One electron in S₂O₂⁴⁷⁺, with neighbouring nuclei 0.5 bohr apart

Nuclei of charges 16, 8, 16 and 8 are fixed in order round a square of side 0.5 bohr. In atomic units and in the continuum, an electron has h = −∇²/2 − Σ Zₖ/rₖ. Bound its lowest level E.

Final and intermediate bounds are rounded outwards (lower ones down, upper ones up), with their coefficients rounded in the safe direction and distances between nuclei down. Gaps come from the printed bounds.

1. The united atom. With kinetic shares 1/3, 1/6, 1/3, 1/6, h is an average of atoms of charge 48, so E ≥ −48²/2 = −1152.

2. A ball around each nucleus. For any vector field F, −∇² ≥ div F − F². Take F outward, of size Z(1 − x²) with x = r/a, in disjoint balls of radius a, and zero outside. In a ball that leaves the potential −W, with W ≤ Z²(1 − x²)²/2 + 2Zx/a + Σ Zₖ/(dₖ − ax), summed over the other nuclei at distances dₖ. That sum is convex, so it lies below its chord. The resulting quartic is convex for x ≥ 0.6, and below that x² − x⁴/2 ≥ 0.82x². Outside the balls the attraction is harmonic, so it peaks on a surface, where it's below W. Hence E ≥ −max W.
Nuclei 1 and 3, a = 0.275: the chord runs from 16/0.5 + 16/0.7071 ≤ 54.63 to 16/0.225 + 16/0.4321 ≤ 108.2, so
W ≤ 182.63 + 170.0x − 256x² + 128x⁴ ≤ max(182.63 + 170.0²/(4·209.92), 224.63) ≤ 224.7.
Nuclei 2 and 4, a = 0.225: the chord runs from 32/0.5 + 8/0.7071 ≤ 75.32 to 32/0.275 + 8/0.4821 ≤ 133.0, so
W ≤ 107.32 + 128.8x − 64x² + 32x⁴ ≤ max(107.32 + 0.6·128.8 − 0.36·52.48, 204.12) ≤ 204.2.
So E ≥ −224.7.

3. A trial state. Put e^(−s) at nucleus 1, with s = 16r. Its kinetic energy is (1/2)·16², and its potential is 16·v(s), with v = 1/s − (1/s + 1)e^(−2s).
Charge 16 at the centre: v = 1.
Charge 16 at distance 0.5: s = 8 and v ≥ 0.12499.
Charge 16 at distance 0.5√2: s ≤ 11.314 and v ≥ 0.088386.
So E ≤ (1/2)·16² − 16·(16 + 16·0.12499 + 16·0.088386) ≤ −182.6.

Result: −224.7 ≤ E ≤ −182.6. Relative to the trial state's total binding, 182.6, the gaps are 531% (united atom) and 23.1% (balls). The nuclei repel by 512/0.5 + 320/(0.5√2) ≥ 1476.5, so the total is at least 1251.8, above the −128 of separated nuclei.

Second case. Nuclei of charges 16, 8, 16 and 8 are fixed in order round a square of side 0.8 bohr.

1. The united atom. As in the last case.

2. A ball around each nucleus.
Nuclei 1 and 3, a = 0.44: the chord runs from 16/0.8 + 16/1.131 ≤ 34.15 to 16/0.36 + 16/0.691 ≤ 67.60, so
W ≤ 162.15 + 106.2x − 256x² + 128x⁴ ≤ max(162.15 + 106.2²/(4·209.92), 140.35) ≤ 175.6.
Nuclei 2 and 4, a = 0.36: the chord runs from 32/0.8 + 8/1.131 ≤ 47.08 to 32/0.44 + 8/0.771 ≤ 83.11, so
W ≤ 79.08 + 80.48x − 64x² + 32x⁴ ≤ max(79.08 + 0.6·80.48 − 0.36·52.48, 127.56) ≤ 127.6.
So E ≥ −175.6.

3. A trial state. Put e^(−s) at nucleus 1, with s = 16r. Its kinetic energy is (1/2)·16², and its potential is 16·v(s), with v = 1/s − (1/s + 1)e^(−2s).
Charge 16 at the centre: v = 1.
Charge 16 at distance 0.8: s = 12.8 and v ≥ 0.078124.
Charge 16 at distance 0.8√2: s ≤ 18.102 and v ≥ 0.055242.
So E ≤ (1/2)·16² − 16·(16 + 16·0.078124 + 16·0.055242) ≤ −162.1.

Result: −175.6 ≤ E ≤ −162.1. Relative to the trial state's total binding, 162.1, the gaps are 611% (united atom) and 8.3% (balls). The nuclei repel by 512/0.8 + 320/(0.8√2) ≥ 922.8, so the total is at least 747.2, above the −128 of separated nuclei.

Third case. Nuclei of charges 16, 8, 16 and 8 are fixed in order round a square of side 1.65 bohr.

1. The united atom. As in the last case.

2. A ball around each nucleus.
Nuclei 1 and 3, a = 0.9075: the chord runs from 16/1.65 + 16/2.333 ≤ 16.56 to 16/0.7425 + 16/1.4255 ≤ 32.78, so
W ≤ 144.56 + 51.49x − 256x² + 128x⁴ ≤ max(144.56 + 51.49²/(4·209.92), 68.05) ≤ 147.8.
Nuclei 2 and 4, a = 0.7425: the chord runs from 32/1.65 + 8/2.333 ≤ 22.83 to 32/0.9075 + 8/1.5905 ≤ 40.30, so
W ≤ 54.83 + 39.02x − 64x² + 32x⁴ ≤ max(54.83 + 39.02²/(4·52.48), 61.85) ≤ 62.1.
So E ≥ −147.8.

3. A trial state. Put e^(−s) at nucleus 1, with s = 16r. Its kinetic energy is (1/2)·16², and its potential is 16·v(s), with v = 1/s − (1/s + 1)e^(−2s).
Charge 16 at the centre: v = 1.
Charge 16 at distance 1.65: s = 26.4 and v ≥ 0.037878.
Charge 16 at distance 1.65√2: s ≤ 37.336 and v ≥ 0.026783.
So E ≤ (1/2)·16² − 16·(16 + 16·0.037878 + 16·0.026783) ≤ −144.5.

Result: −147.8 ≤ E ≤ −144.5. Relative to the trial state's total binding, 144.5, the gaps are 697% (united atom) and 2.3% (balls). The nuclei repel by 512/1.65 + 320/(1.65√2) ≥ 447.4, so the total is at least 299.6, above the −128 of separated nuclei.